The monomer–dimer gas on the edge-decorated honeycomb lattice with two types of bond

The infinite edge-decorated honeycomb lattice has sites A to E in each cell (r₁,r₂). With a bare letter meaning cell 0, the bonds of type 1 are the translates of A–B, A–C, B–D(−1,0) and C–D; those of type 2 are the translates of A–E(0,−1) and D–E. Dimers cover bonds, no two sharing a site, with activity z on type 1 and 2z on type 2, where z = 2. Bound the pressure p = lim (ln Z)/N per site.

Bounds are rounded outwards (lower ones down, upper ones up), and the gaps between them come from the printed numbers.

By Heilmann–Lieb the matching polynomial's roots are real, with squares x ≤ 4×3 = 12, as a path continues along bonds of total weight at most 3. So p is the mean of g(x) = ½ ln(1 + 2x), whose derivatives alternate in sign. By Godsil, ⟨xᵏ⟩ counts closed walks of length 2k on the tree of self-avoiding paths, each outward step weighted by its activity over z.

From A or D, the paths of 1, 2, … steps weigh 4, 6, 14, 18, 46, and the closed walks of 2, 4, … steps 4, 4² + 2×1 + 2×2 = 22, 4³ + 2×4×6 + 2×1² + 2×2² + 14 = 136, then 886 and 5944.
From B or C, the paths of 1, 2, … steps weigh 2, 6, 10, 22, 26, and the closed walks of 2, 4, … steps 2, 2² + 2×3 = 10, 2³ + 2×2×6 + 2×3² + 10 = 60, then 390 and 2636.
From E, the paths of 1, 2, … steps weigh 4, 8, 8, 24, 40, and the closed walks of 2, 4, … steps 4, 4² + 2×2×2 = 24, 4³ + 2×4×8 + 2×2×2² + 8 = 152, then 992 and 6616.
With one ring of 12 bonds per cell, of total weight 16, the mean first departs from that on the tree of all non-reversing paths at k = 12: 20806624624/5 − 24×16/5 = 4161324848.

For k = 0, 1, …, the moments mₖ = ⟨xᵏ⟩ begin 1, 16/5, 88/5, 544/5, 3544/5, 23776/5, 32528, 225728. The means of (12 − x)xᵏ begin 44/5, 104/5, 512/5, 2984/5, 18752/5, 122672/5.

A Gauss, Radau or Lobatto rule replaces the spectrum by a few weighted nodes with the same moments up to order K, fixing none, one or both ends of x's range as nodes. The others are the roots of a polynomial that is orthogonal under the weight which vanishes at those ends. The rule integrates a Hermite interpolant of g, whose remainder has one sign, so rules with a node at 0 give lower bounds and the others upper bounds.
K = 1: Lobatto gives (11/15) g(0) + (4/15) g(12), so p ≥ 0.429.
   Gauss gives g(16/5), so p ≤ 1.001.
K = 2: Radau gives (23/55) g(0) + (32/55) g(11/2), so p ≥ 0.722.
   Radau gives (242/265) g(26/11) + (23/265) g(12) ≈ 0.797 + 0.140, so p ≤ 0.937.
K = 3: Lobatto gives (61/160) g(0) + 0.5970 g(64/13) + (1/46) g(12) ≈ 0 + 0.7116 + 0.0350, so p ≥ 0.746.
   Gauss, from the roots of 23x² − 164x + 120, gives 0.5667 g((82 − 2√991)/23) + 0.4333 g((82 + 2√991)/23) ≈ 0.277 + 0.566, so p ≤ 0.843.
K = 4: Radau, from the roots of 5x² − 46x + 83, gives (119/415) g(0) + 0.3756 g((23 − √114)/5) + 0.3377 g((23 + √114)/5) ≈ 0 + 0.334 + 0.451, so p ≥ 0.785.
   Radau, from the roots of 122x² − 813x + 502, gives 0.5315 g(0.6886) + 0.4628 g(5.975) + 0.005725 g(12) ≈ 0.230 + 0.593 + 0.009, so p ≤ 0.832.
K = 5: Lobatto, from the roots of 251x² − 2200x + 3629, gives 0.2727 g(0) + 0.36225 g(2.204) + 0.36375 g(6.561) + (84/66865) g(12) ≈ 0 + 0.3057 + 0.4816 + 0.0020, so p ≥ 0.789.
   Gauss, from the roots of 17x³ − 184x² + 479x − 144, gives 0.40967 g(0.34485) + 0.30522 g(3.5400) + 0.2851 g(6.939) ≈ 0.1074 + 0.3189 + 0.3849, so p ≤ 0.812.
K = 6: Radau, from the roots of 42x³ − 569x² + 2236x − 2255, gives 0.2415 g(0) + 0.2972 g(1.550) + 0.2426 g(4.840) + 0.2187 g(7.158) ≈ 0 + 0.210 + 0.287 + 0.298, so p ≥ 0.795.
   Radau, from the roots of 4949x³ − 50774x² + 120842x − 30434, gives 0.3847 g(0.2850) + 0.30223 g(3.171) + 0.31265 g(6.803) + 0.00040946 g(12) ≈ 0.087 + 0.301 + 0.419 + 0.001, so p ≤ 0.808.

Gaps are relative to the last row's midpoint, p ≈ 0.798, and some odd K are skipped.
K | p ≥ | p ≤ | gap/p
6 | 0.795 | 0.808 | 1.6%
7 | 0.7960 | 0.8015 | 0.69%
8 | 0.7975 | 0.8008 | 0.41%
10 | 0.79804 | 0.79893 | 0.11%
12 | 0.79817 | 0.79840 | 0.029%
14 | 0.798204 | 0.798268 | 0.0080%
16 | 0.798213 | 0.798230 | 0.0021%
These rules and 16 exact moments took 0.2 s. The Mayer series begins 16/5 − 88/5 + 2176/15 − 7088/5 ≈ −1287, with growing terms. Over a range of z, K = 8 gives:
z | p ≥ | p ≤
1/2 | 0.400870 | 0.400917
1 | 0.58327 | 0.58380
2 | 0.7975 | 0.8008
4 | 1.034 | 1.047
8 | 1.287 | 1.320
20 | 1.632 | 1.716

The covered share of the sites is ρ = ⟨zx/(1 + zx)⟩. Its derivatives in x alternate too, and the rules without the top node are Padé approximants. These are the first few.
ρ ≤ 16z/(5 + 16z) ≤ 0.8649
ρ ≥ 32z/(10 + 55z) ≥ 0.5333
ρ ≤ (368z + 600z²)/(115 + 820z + 600z²) ≤ 0.7548
ρ ≥ (80z + 296z²)/(25 + 230z + 415z²) ≥ 0.6265
ρ ≤ (272z + 1448z² + 720z³)/(85 + 920z + 2395z² + 720z³) ≤ 0.7007
K = 16 gives 0.65861 ≤ ρ ≤ 0.65875. The Bethe approximation, which ignores rings, gives p ≈ 0.798214, and that is not excluded by the bounds.